First stop band for sound in a laminate of five layers

Longitudinal waves cross an infinite laminate of period 1, obeying −(p u′)′ = λ w u with λ = (2πν)². Its layers have thicknesses d = 0.05, 0.15, 0.3, 0.25 and 0.25, moduli p = 10, 5, 4, 2 and 5, and densities w = 1.5, 2, 8, 1 and 5. Bound the frequencies ν₁ and ν₂ at the edges of the first gap.

Bounds are rounded outwards (lower ones down, upper ones up). Percentages come from the printed numbers, and those after “at least” are rounded down.

The edges are the two lowest antiperiodic eigenvalues λⱼ = 1/xⱼ, and by Hadamard's theorem the period's transfer matrix has (2 + tr T)/4 = Π(1 − λxⱼ). A layer with r = d/p, m = wd and φ² = λrm multiplies (u, pu′) by [[cos φ, r sin φ/φ], [−λm sin φ/φ, cos φ]]. The running product T is a power series with exact rational coefficients, shown here cut short and rounded:

through layer | r | m | T₁₁ | T₁₂ | T₂₁ | T₂₂
1 | 0.005 | 0.075 | 1 − 0.0001875λ + 5.8594×10⁻⁹λ² | 0.005 − 3.1250×10⁻⁷λ | −0.075λ + 4.6875×10⁻⁶λ² | 1 − 0.0001875λ + 5.8594×10⁻⁹λ²
2 | 0.03 | 0.3 | 1 − 0.0069375λ + 7.7402×10⁻⁶λ² | 0.035 − 7.3438×10⁻⁵λ | −0.375λ + 0.00084844λ² | 1 − 0.0061875λ + 6.5684×10⁻⁶λ²
3 | 0.075 | 2.4 | 1 − 0.12506λ + 0.0028895λ² | 0.11 − 0.0059375λ | −2.775λ + 0.12325λ² | 1 − 0.18019λ + 0.0046097λ²
4 | 0.125 | 0.25 | 1 − 0.48756λ + 0.022097λ² | 0.235 − 0.030831λ | −3.025λ + 0.19918λ² | 1 − 0.22331λ + 0.0090934λ²
5 | 0.05 | 1.25 | 1 − 0.67006λ + 0.049030λ² | 0.285 − 0.049861λ | −4.275λ + 0.91618λ² | 1 − 0.54831λ + 0.057833λ²

The full, unrounded product has
(2 + tr T)/4 ≈ 1 − 0.30459375 λ + 0.02671584 λ² − 0.0008698219 λ³ + 1.475415×10⁻⁵ λ⁴ − 1.540156×10⁻⁷ λ⁵ + …

The xⱼ are the Green's operator's eigenvalues, all positive, and Newton's identities give its traces sₙ = Σ xⱼⁿ:
s₁ = Σr Σm/4 = 0.285×4.275/4 = 0.30459375
s₂ ≈ 0.30459375 s₁ − 0.02671584 × 2 ≈ 0.03934567
s₃ ≈ 0.30459375 s₂ − 0.02671584 s₁ + 0.0008698219 × 3 ≈ 0.006456433
s₄ ≈ 0.30459375 s₃ − 0.02671584 s₂ + 0.0008698219 s₁ − 1.475415×10⁻⁵ × 4 ≈ 0.001121362
s₅ ≈ 0.30459375 s₄ − 0.02671584 s₃ + 0.0008698219 s₂ − 1.475415×10⁻⁵ s₁ + 1.540156×10⁻⁷ × 5 ≈ 0.0001995706

Since x₁ ≤ s₁, ν₁ ≥ 0.288 (Lyapunov, Krein). The ratio sₙ/sₙ₋₁ bounds x₁ from below, being a weighted mean of the xⱼ. Likewise the roots of (s₃ − xs₂)(s₅ − xs₄) = (s₄ − xs₃)² are Ritz values, and bound x₁ and x₂ from below. From these s₂ to s₅, x² − 0.251412x + 0.0127551 ≈ 0, so x₁ ≥ 0.18090 and x₂ ≥ 0.0705. Each leaves less of s₅ for the other: x₁⁵ + x₂⁵ ≤ s₅, with x₂ ≤ x₁, gives x₁ ≤ 0.18166 and x₂ ≤ 0.0899. The exact traces confirm all four. Without rounding, in terms of ν = 1/(2π√x), and ending at other traces, against a true gap of about 0.19506 (uncertified, from the roots of 2 + tr T):

last trace | ν₁ | ν₂ | share of the gap proved
1 | ≥ 0.288 | ≥ 0.407 | none
2 | [0.357, 0.443] | ≥ 0.424 | none
3 | [0.368, 0.393] | ≥ 0.446 | 27.2%
4 | [0.3720, 0.3793] | [0.474, 0.876] | 48.5%
5 | [0.37341, 0.37420] | [0.531, 0.600] | 80.4%
6 | [0.373625, 0.373680] | [0.560, 0.573] | 95.5%
7 | [0.3736416, 0.3736454] | [0.5673, 0.5694] | 99.3%
8 | [0.3736427, 0.3736431] | [0.56847, 0.56881] | 99.9%
9 | [0.3736428, 0.3736429] | [0.568664, 0.568720] | 99.98%

Nine traces take 24 ms and forbid 0.3736429 < ν < 0.568664, a band 41% as wide as its central frequency. By their upper bounds, the two edges supply at least 59% and 25% of s₁, and 92% and 7.4% of s₃. The travel time is Σ√(rm) ≈ 0.0194 + 0.0949 + 0.424 + 0.177 + 0.250, so Bragg's condition gives ν ≈ 0.518, inside the gap.